Two-electron density-matrix bounds for triplet H₂BB with B1–B2 at 2.7 Å, (8e, 10o)

The model geometry, chosen for the triplet, is planar C2v, with these bond lengths in Å: B1–B2 1.60; B2–H1, B2–H2 1.21. Angle: H1–B2–H2 122°. From there B1–B2 is set to 2.7 Å, the pieces moving rigidly. H is the Coulomb Hamiltonian of 8 electrons in the 10 natural orbitals of a ³B₁ CASSCF/cc-pVDZ solution, with 2 inner orbitals (2 a₁) kept full. This finite model is defined by its integrals in double precision, and its lower bounds say nothing about the continuum.

Orbitals (C2v labels; main atomic weights):
1 (a₁): σ(B–H); H 1s 48%, B2 2s 46%
2 (b₂): σ(B–H); B2 2p 50%, H 1s 49%
3 (a₁): B1 2s
4 (a₁): σ(B1–B2); B2 2p 46%, B1 2p 30%
5 (b₁): π(B1–B2); B1 2p 87%, B2 2p 12%
6 (a₁): σ*(B1–B2); B1 2p 68%, B2 2p 18%
7 (b₂): B1 2p
8 (b₁): π*(B1–B2); B2 2p 84%, B1 2p 13%
9 (a₁): σ*(B–H); H 1s 48%, B2 2s 29%
10 (b₂): σ*(B–H); H 1s 50%, B2 2p 45%

The determinant Φ with occupations |2221100000⟩ and unpaired spins up lies at −50.2734 hartree. E is H's lowest triplet eigenvalue, in millihartree (mEh) from there, and −E will be called the correlation energy. How closely does each positivity condition bound E, and what does it forbid?

Energy bounds are rounded outwards (lower ones down, upper ones up). The gaps and percentages that follow come from the printed numbers, and are rounded down where marked ≥.

⟨H⟩ is linear in the one- and two-electron density matrices (the moments), so its minimum under conditions that every state obeys is a lower bound, here certified in interval arithmetic. The minimizing moments are called the optimum. With annihilators a, occupations n = a†a and their total N, ⟨B†B⟩ ≥ 0 for any linear combination B of monomials aa (D), a†a† (Q) or a†a (G). For aaa (T1) or a†aa (T2), the three-electron terms cancel in ⟨B†B + BB†⟩ ≥ 0. With S_z = S = 1, the sum rules are ⟨X(N↑ − 5)⟩ = ⟨X(N↓ − 3)⟩ = ⟨XS₊⟩ = 0 for X = 1 or a†a. They fix 10 ↑↑, 15 ↑↓ and 3 ↓↓ electron pairs, and 10, 35 and 21 hole pairs. The 2,144 distinct moments fill blocks of these sizes.
operators | A₁ | A₂ | B₁ | B₂
D, Q, ΔS_z = 0 | 38 | 12 | 20 | 30
D, Q, ΔS_z = ±1 | 14 | 6 | 10 | 15
G, ΔS_z = 0 | 76 | 24 | 40 | 60
G, ΔS_z = ±1 | 38 | 12 | 20 | 30
T1, ΔS_z = ±1/2 | 135 | 90 | 96 | 129
T1, ΔS_z = ±3/2 | 30 | 30 | 26 | 34
T2, ΔS_z = ±1/2 | 455 | 270 | 308 | 417
T2, ΔS_z = ±3/2 | 135 | 90 | 96 | 129

H couples Φ by V = 63 mEh to a function with occupations |2220010100⟩ that lies Δ = 293 above it, so those two alone reach about Δ/2 − √(V² + Δ²/4) = −13. Full CI (5,210 ³B₁ functions) gives a state Ψ with the leading weights |2221100000⟩ 0.876, |2220010100⟩ 0.025, |2211110000⟩ 0.023, |2201102000⟩ 0.019, |2201120000⟩ 0.0091, |1121100011⟩ 0.0053 and occupations 1.977, 1.976, 1.891, 0.971, 0.967, 0.081, 0.051, 0.050, 0.019, 0.018. Another triplet lies only about 27 mEh higher, so an optimum may resemble a mixture of states more than Ψ. Ψ proves E ≤ −91.108 and is numerically exact, so a lower bound's gap to that is its own slack. Among cheaper upper bounds, CISD (250 functions) gives −84.5, CISDT (1,172 functions) gives −87.2 and CISDTQ (2,933 functions) gives −90.935, with excitations counted by orbital occupations.

In the ladder, Pauli caps each spin orbital at one electron. An eigenvalue is the least value of a condition's mean square over B with coefficients of norm 1, and the last column has those below −10⁻⁵ of the next two conditions, at each optimum.
conditions | E ≥ | gap | gap over −E | seconds | eigenvalues
D | −3856 | 3764.892 | 4132% | 3.8 | Q −3.0, G −12
D+Pauli | −2918 | 2826.892 | 3103% | 3.7 | Q −1.0, G −5.2
DQ | −1396 | 1304.892 | 1432% | 3.0 | G −2.1, T1 −0.50
DG | −115.7 | 24.592 | 27% | 4.3 | Q −0.024, T1 −0.027
DQG | −109.76 | 18.652 | 20% | 4.5 | T1 −0.029, T2 −0.036
DQG+T1 | −99.83 | 8.722 | 9.6% | 8.3 | T2 −0.011
DQG+T2 | −91.673 | 0.565 | 0.62% | 59 | T1 −0.00037
DQG+T1+T2 | −91.649 | 0.541 | 0.59% | 64 | –

D alone lets orbital 1 [σ(B–H)] hold 3.76 electrons, and Pauli closes 25% of the D gap.

The D+Pauli optimum violates Q, for example on orbitals 1, 2 [σ(B–H)]. For B = a†₁↑a†₂↑, B†B = (1−n₁↑)(1−n₂↑) = 1 − n₁↑ − n₂↑ + n₁↑n₂↑ has the rounded mean 0.000 in Ψ, but −0.958 in that optimum. In all, Q closes 54% of the D+Pauli gap. Imposing this inequality alone gives E ≥ −2742, or 12% of the gain from Q. All of Q on these 2 orbitals gives E ≥ −2190, or 48% of that gain.

The DQ optimum violates G, for example on orbitals 5 [π(B1–B2)] and 8 [π*(B1–B2)]. For B = a†₅↑a₈↑, B†B = (1−n₅↑)n₈↑ = n₈↑ − n₅↑n₈↑ has the mean 0.037 in Ψ, but −0.975 in that optimum. In all, G closes 99% of the DQ gap. Imposing this inequality alone gives E ≥ −1389, or 0.5% of the gain from G. All of G on these 2 orbitals gives E ≥ −1371, or 1.9% of that gain.

The DG optimum violates Q, for example on orbitals 1, 2 [σ(B–H)], 8 [π*(B1–B2)] and 9 [σ*(B–H)]. Take B₁ = a†₉↑a†₉↓, B₂ = a†₈↑a†₈↓, B₃ = a†₁↑a†₁↓ and B₄ = a†₂↑a†₂↓.
rounded mean of | Ψ | DG
B₁†B₁ = (1−n₉↑)(1−n₉↓) = 1 − n₉↑ − n₉↓ + n₉↑n₉↓ | 0.986 | 0.985
B₂†B₂ = (1−n₈↑)(1−n₈↓) = 1 − n₈↑ − n₈↓ + n₈↑n₈↓ | 0.954 | 0.915
B₃†B₃ = (1−n₁↑)(1−n₁↓) = 1 − n₁↑ − n₁↓ + n₁↑n₁↓ | 0.005 | 0.013
B₄†B₄ = (1−n₂↑)(1−n₂↓) = 1 − n₂↑ − n₂↓ + n₂↑n₂↓ | 0.007 | 0.004
B₁†B₂ = a₉↓a₉↑a†₈↑a†₈↓ = a†₈↑a†₈↓a₉↓a₉↑ | 0.001 | 0.007
B₁†B₃ = a₉↓a₉↑a†₁↑a†₁↓ = a†₁↑a†₁↓a₉↓a₉↑ | −0.048 | −0.072
B₁†B₄ = a₉↓a₉↑a†₂↑a†₂↓ = a†₂↑a†₂↓a₉↓a₉↑ | −0.047 | −0.061
B₂†B₃ = a₈↓a₈↑a†₁↑a†₁↓ = a†₁↑a†₁↓a₈↓a₈↑ | −0.039 | −0.087
B₂†B₄ = a₈↓a₈↑a†₂↑a†₂↓ = a†₂↑a†₂↓a₈↓a₈↑ | −0.008 | −0.046
B₃†B₄ = a₁↓a₁↑a†₂↑a†₂↓ = a†₂↑a†₂↓a₁↓a₁↑ | 0.005 | 0.001
For B = B₁ + B₂ + 5B₃ + 6B₄, the last column gives ⟨B†B⟩ = 0.985 + 0.915 + 25×0.013 + 36×0.004 + 2×0.007 − 10×0.072 − 12×0.061 − 10×0.087 − 12×0.046 + 60×0.001 = −0.431, against 1.089 in Ψ. In all, Q closes 24% of the DG gap. Imposing this 4×4 block alone gives E ≥ −115.5, or 3.4% of the gain from Q. All of Q on these 4 orbitals gives E ≥ −115.5, or 3.4% of that gain.

The DQG optimum violates T1, for example on orbitals 3 [B1 2s], 4 [σ(B1–B2)], 5 [π(B1–B2)], 7 [B1 2p] and 8 [π*(B1–B2)]. Take B₁ = a₈↑a₇↑a₄↓ and B₂ = a₇↑a₅↑a₃↓ (braces are anticommutators).
rounded mean of | Ψ | DQG
{B₁†, B₁} = n₄↓n₇↑n₈↑ + (1−n₄↓)(1−n₇↑)(1−n₈↑) = 1 − n₄↓ − n₇↑ − n₈↑ + n₄↓n₇↑ + n₄↓n₈↑ + n₇↑n₈↑ | 0.909 | 0.894
{B₂†, B₂} = n₃↓n₅↑n₇↑ + (1−n₃↓)(1−n₅↑)(1−n₇↑) | 0.010 | −0.002
{B₁†, B₂} = −[n₇↑ + (1−n₇↑)]a†₄↓a†₈↑a₅↑a₃↓ = −a†₄↓a†₈↑a₅↑a₃↓ | −0.068 | −0.131
The last column's −0.002 for B₂ is already impossible, and the cross term makes it worse. For B = B₁ + 5B₂, ⟨B†B + BB†⟩ = 0.894 − 25×0.002 − 10×0.131 = −0.466, against 0.479 in Ψ. In all, T1 closes 53% of the DQG gap. Imposing this 2×2 block alone gives E ≥ −109.58, or 1.8% of the gain from T1. All of T1 on these 5 orbitals gives E ≥ −109.20, or 5.6% of that gain.

The DQG optimum violates T2, for example on orbitals 3 [B1 2s], 4 [σ(B1–B2)], 5 [π(B1–B2)], 7 [B1 2p] and 8 [π*(B1–B2)]. Take B₁ = a†₅↑a₇↑a₄↓ and B₂ = a†₈↑a₇↑a₃↓.
rounded mean of | Ψ | DQG
{B₁†, B₁} = n₄↓(1−n₅↑)n₇↑ + (1−n₄↓)n₅↑(1−n₇↑) = n₅↑ − n₄↓n₅↑ + n₄↓n₇↑ − n₅↑n₇↑ | 0.915 | 0.896
{B₂†, B₂} = n₃↓n₇↑(1−n₈↑) + (1−n₃↓)(1−n₇↑)n₈↑ | 0.013 | 0.006
{B₁†, B₂} = −[n₇↑ + (1−n₇↑)]a†₄↓a†₈↑a₅↑a₃↓ = −a†₄↓a†₈↑a₅↑a₃↓ | −0.068 | −0.131
In the last column the cross term's size exceeds the Cauchy–Schwarz limit √(0.896×0.006) = 0.073. For B = B₁ + 5B₂, ⟨B†B + BB†⟩ = 0.896 + 25×0.006 − 10×0.131 = −0.264, against 0.560 in Ψ. In all, T2 closes 97% of the DQG gap. Imposing this 2×2 block alone gives E ≥ −109.72, or 0.2% of the gain from T2. All of T2 on these 5 orbitals gives E ≥ −108.39, or 7.6% of that gain.

The DQG+T1 optimum violates T2, for example on orbitals 2 [σ(B–H)], 7 [B1 2p] and 10 [σ*(B–H)]. For B = a†₇↑a₁₀↓a₂↓, {B†, B} = n₂↓(1−n₇↑)n₁₀↓ + (1−n₂↓)n₇↑(1−n₁₀↓) = n₇↑ − n₂↓n₇↑ + n₂↓n₁₀↓ − n₇↑n₁₀↓ has the mean 0.0023 in Ψ, but −0.0019 in that optimum. In all, T2 closes 94% of the DQG+T1 gap. Imposing this inequality alone gains next to nothing. All of T2 on these 3 orbitals gains next to nothing.

The optima's moments, here and above, are uncertified. In this selection, n with no arrow counts both spins, and S is an orbital's spin.
rounded mean of | Ψ | DQG+T1+T2 | DQG+T1 | DQG | DQ
n₁ | 1.977 | 1.976 | 1.973 | 1.965 | 1.241
n₂ | 1.976 | 1.975 | 1.957 | 1.956 | 1.153
n₃ | 1.891 | 1.889 | 1.879 | 1.855 | 1.001
n₄ | 0.971 | 0.971 | 0.972 | 0.985 | 0.846
n₅ | 0.967 | 0.963 | 0.946 | 0.930 | 0.739
n₆ | 0.081 | 0.082 | 0.082 | 0.085 | 0.757
n₇ | 0.051 | 0.052 | 0.081 | 0.085 | 0.952
n₈ | 0.050 | 0.053 | 0.066 | 0.088 | 0.712
n₉ | 0.019 | 0.019 | 0.021 | 0.026 | 0.312
n₁₀ | 0.018 | 0.019 | 0.022 | 0.024 | 0.287
a†₇↑a†₇↓a₃↓a₃↑ | −0.138 | −0.137 | −0.138 | −0.147 | 0.003
a†₆↑a†₆↓a₃↓a₃↑ | −0.091 | −0.091 | −0.098 | −0.104 | 0.134
a†₁₀↑a†₁₀↓a₂↓a₂↑ | −0.059 | −0.059 | −0.061 | −0.064 | −0.028
S₄·S₅ | 0.222 | 0.221 | 0.211 | 0.202 | 0.007
S₃·S₄ | −0.014 | −0.014 | −0.015 | −0.011 | 0.103

So −91.649 ≤ E ≤ −91.108. CISD provably holds at least 84.5/109.76 ≥ 76.9% of the correlation energy by DQG, and 84.5/91.649 ≥ 92.1% by DQG+T1+T2.